Barta's bound for the Heisenberg model on a 14-site fragment of the honeycomb lattice

For 14 spins 1/2, H = Σ Sᵢ·Sⱼ over 15 bonds: 1–2, 2–3, 3–4, 3–6, 4–7, 5–6, 5–8, 6–9, 7–10, 8–11, 9–10, 9–12, 10–13, 11–12, 13–14. Bound the lowest energy E with total Sᶻ = 0, and the step from E to the lowest energy with Sᶻ = 1.

Bounds are rounded outwards (lower ones down, upper ones up) unless marked “about”. Errors and the step's range come from the printed bounds.

Rotating the sublattice {1,3,5,7,9,11,13} by π about z (Marshall) makes every exchange element −1/2, so E ≥ min Hψ/ψ for any ψ > 0 on the 3432 configurations with 7 spins down. By Lieb–Mattis the ground state has spin (7 − 7)/2 = 0, so E is its energy. If a counts antiparallel bonds, ψ = 1 has Hψ/ψ = 3.75 − a. As a is at most 15 and averages 15×2×7×7/(14×13) = 105/13, −11.25 ≤ E ≤ −4.326.

Take ψ = tᵃ with t = 1.37. Exchanging an antiparallel bond's spins adds −½t^(the change in a) to the diagonal energy. The worst configuration at each a:
a | configurations | down spins of the worst | Hψ/ψ
15 | 2 | {1,3,5,7,9,11,13} | −3.75 − ½(2t⁻¹ + 4t⁻² + 6t⁻³ + 3t⁻⁴) ≥ −7.139
14 | 4 | {2,3,5,7,9,11,13} | −3.25 − ½(t + 2t⁻¹ + 5t⁻² + 4t⁻³ + 2t⁻⁴) ≥ −7.059
13 | 20 | {1,3,6,7,8,12,13} | −2.75 − ½(1 + 8t⁻¹ + 4t⁻²) ≥ −7.236
12 | 88 | {1,3,6,7,9,11,13} | −2.25 − ½(t³ + 1 + 5t⁻¹ + 3t⁻² + 2t⁻³) ≥ −7.049
11 | 226 | {1,3,5,6,7,11,13} | −1.75 − ½(t⁴ + 2 + 6t⁻¹ + 2t⁻²) ≥ −7.234
10 | 436 | {2,3,5,7,10,11,13} | −1.25 − ½(t⁴ + 2t + 3 + 2t⁻¹ + 2t⁻²) ≥ −7.145
9 | 648 | {2,3,6,8,10,11,13} | −0.75 − ½(t³ + t² + 3t + 3 + t⁻¹) ≥ −6.895
8 | 676 | {2,3,4,8,10,11,13} | −0.25 − ½(t⁴ + 3t² + 2t + 1 + t⁻¹) ≥ −7.062
7 | 622 | {2,5,7,8,10,11,13} | 0.25 − ½(t⁴ + t³ + 2t² + 2t + t⁻¹) ≥ −6.409
6 | 424 | {1,5…10} | 0.75 − ½(t⁴ + 2t³ + 2t² + t) ≥ −6.145
5 | 204 | {1,2,7,9,10,11,12} | 1.25 − ½(t⁴ + 2t³ + 2t²) ≥ −4.960
4 | 68 | {3…8,11} | 1.75 − ½(t⁴ + 2t³ + t²) ≥ −3.522
3 | 14 | {1,5,6,8,9,11,12} | 2.25 − ½(2t⁴ + t) ≥ −1.958
So E ≥ −7.236. Raising t worsens the row a = 11, and lowering it a = 13. Numerically, those values of a hold 20% and 15% of the true state's weight.

For comparison, H is the sum of the stars of 1, 2 and 3 bonds around {1,3,5,7,9,11,13}, with the minima −(1 + 2)/4, −(2 + 2)/4 and −(3 + 2)/4, so E ≥ −0.75 − 4×1 − 2×1.25 = −7.25.

The eigenvector certifies −6.50208 ≤ E ≤ −6.50207. Barta's and Rayleigh's bounds, each optimized, with parameters counted after symmetry and errors relative to that upper end:
  tᵃ (1 parameter): −7.235 (11%) and −6.118 (5.9%)
  a factor per bond (9 parameters): −6.975 (7.3%) and −6.345 (2.4%)
  + pairs at distance 2 (19 parameters, 0.2 s): −6.867 (5.6%) and −6.424 (1.2%)
  + all pairs (42 parameters, 0.3 s): −6.670 (2.6%) and −6.489 (0.20%)
Rayleigh's best t is about 1.637, and at its unrounded value Barta's bound is about −10.7.

With 6 spins down, such functions give [−6.34, −6.088]. So by them alone the singlet–triplet gap lies between −6.34 + 6.489 = 0.149 and −6.088 + 6.67 = 0.582. That sector's eigenvector certifies [−6.10712, −6.10711], and the two eigenvectors narrow the difference to [0.39495, 0.39497].